Is there a bond in the 8kσ state of OH⁸⁺?

An electron in ℝ³ has H = −½Δ − 8/r_A − 1/r_B in atomic units, with A and B fixed R apart. In ξ = (r_A+r_B)/R and η = (r_B−r_A)/R, the level that becomes 8k in the united atom, 8kσ, has axial angular momentum m = 0, no node in ξ and 7 nodes in η. With its energy E(R), does W = E + 8/R have a well, or dip under its limit at infinite R?

Bounds are rounded outwards (lower ones down, upper ones up), with the well's depth rounded down.

The levels 1sσ, 2pσ, … differ only in η nodes and never cross. At large R the first 7 go to A's n = 1 to 7, so 8kσ ends at −1/2 on B (in a tie B's state is lower, as it feels the larger neighbour), with n = 1 and parabolic numbers n₁ = 0, n₂ = 0. There W ≈ −1/2 − 144/R⁴ (uncertified), which attracts at long range through the induced dipole.

With E = −2p²/R², 2r_Ar_B(H−E) is the sum of X = −∂(ξ²−1)∂ + p²(ξ²−1) − 9Rξ on ξ > 1 and Y = −∂(1−η²)∂ + p²(1−η²) − 7Rη on |η| < 1. X's lowest eigenvalue α and Y's eighth β grow with p and cancel at the level, so 8kσ lies above a trial energy exactly when α + β > 0 there. On Laguerre and Legendre series, X and Y are diagonal plus a sum of squares. Dropping the squares beyond a cut gives exact floors under α and β, and zeroing the coefficients beyond it gives ceilings.
An uncertified scan of the curve suggests three distances, and their energies the trial value W = −0.50002, where p² = 4R + 0.25001R²:
R = 40, p² ≈ 560.02: α ≥ −320 and β ≥ 326, so α + β ≥ 6.
R = 50, p² ≈ 825.03: α ≤ −399.8400 and β ≤ 399.8398, so α + β ≤ −0.0002.
R = 60, p² ≈ 1140.0: α ≥ −479.8661 and β ≥ 479.8671, so α + β ≥ 0.001.
So W is under −0.50002 at 50 but above it at 40 and 60, and has a minimum between. Shorter cuts at N Laguerre and L Legendre terms show how many that takes:
N | L | W(40) ≥ | W(50) ≤ | W(60) ≥ | well? | time
2 | 21 | −1.117892 | −0.367107 | −8.870691 | undecided | 10 ms
2 | 24 | −0.503737 | −0.441005 | −3.017055 | undecided | 20 ms
2 | 27 | −0.496044 | −0.491949 | −1.115533 | undecided | 20 ms
2 | 30 | −0.485466 | −0.499994 | −0.501334 | undecided | 20 ms
3 | 33 | −0.484278 | −0.500023 | −0.500013 | yes | 20 ms
4 | 36 | −0.484270 | −0.500023 | −0.500012 | yes | 20 ms

Closer triples narrow it. W(46) is at least 0.0010 under W(44) and 5.0×10⁻⁶ under W(48). W(44.4) is at least 0.00038 under W(44.2) and 6.6×10⁻⁷ under W(44.6). W(44.32) is at least 5.6×10⁻⁵ under W(44.3) and 6.7×10⁻⁸ under W(44.34). So a minimum lies within 0.02 of 44.32, where W ≤ −0.5000374.

Here are more enclosures along 8kσ. The kinetic energy T, and W's slope, which the virial theorem gives as −(W+T)/R from unrounded values, are uncertified.
R | E | W + 1/2 | T | slope
27 | [−0.7058, −0.7057] | [0.0904, 0.0906] | 0.630 | −0.0082
35 | [−0.6901, −0.6900] | [0.0384, 0.0386] | 0.642 | −0.0052
46 | [−0.6739454, −0.6739453] | [−0.0000324, −0.0000322] | 0.500 | 2.8×10⁻⁶
60 | [−0.6333445, −0.6333444] | [−0.0000112, −0.0000110] | 0.500 | 7.4×10⁻⁷

The product RE falls as R grows, so a floor under E at one R also bounds W a little way inwards. But that gives away about T times the relative length of each step, and 1500 steps didn't prove a floor within the well's depth of its bottom.

So W reaches −0.5000374 or less; no floor between the points is proved here. 8kσ is bound by at least 3.74×10⁻⁵ hartree (0.0010 eV) against −1/2. Multiplying both charges by t, at R/t, multiplies E by t² and the repulsion by t³, so it stays bound for t < 1 + 3.74×10⁻⁵×44.32/8, which is at least 1.00020.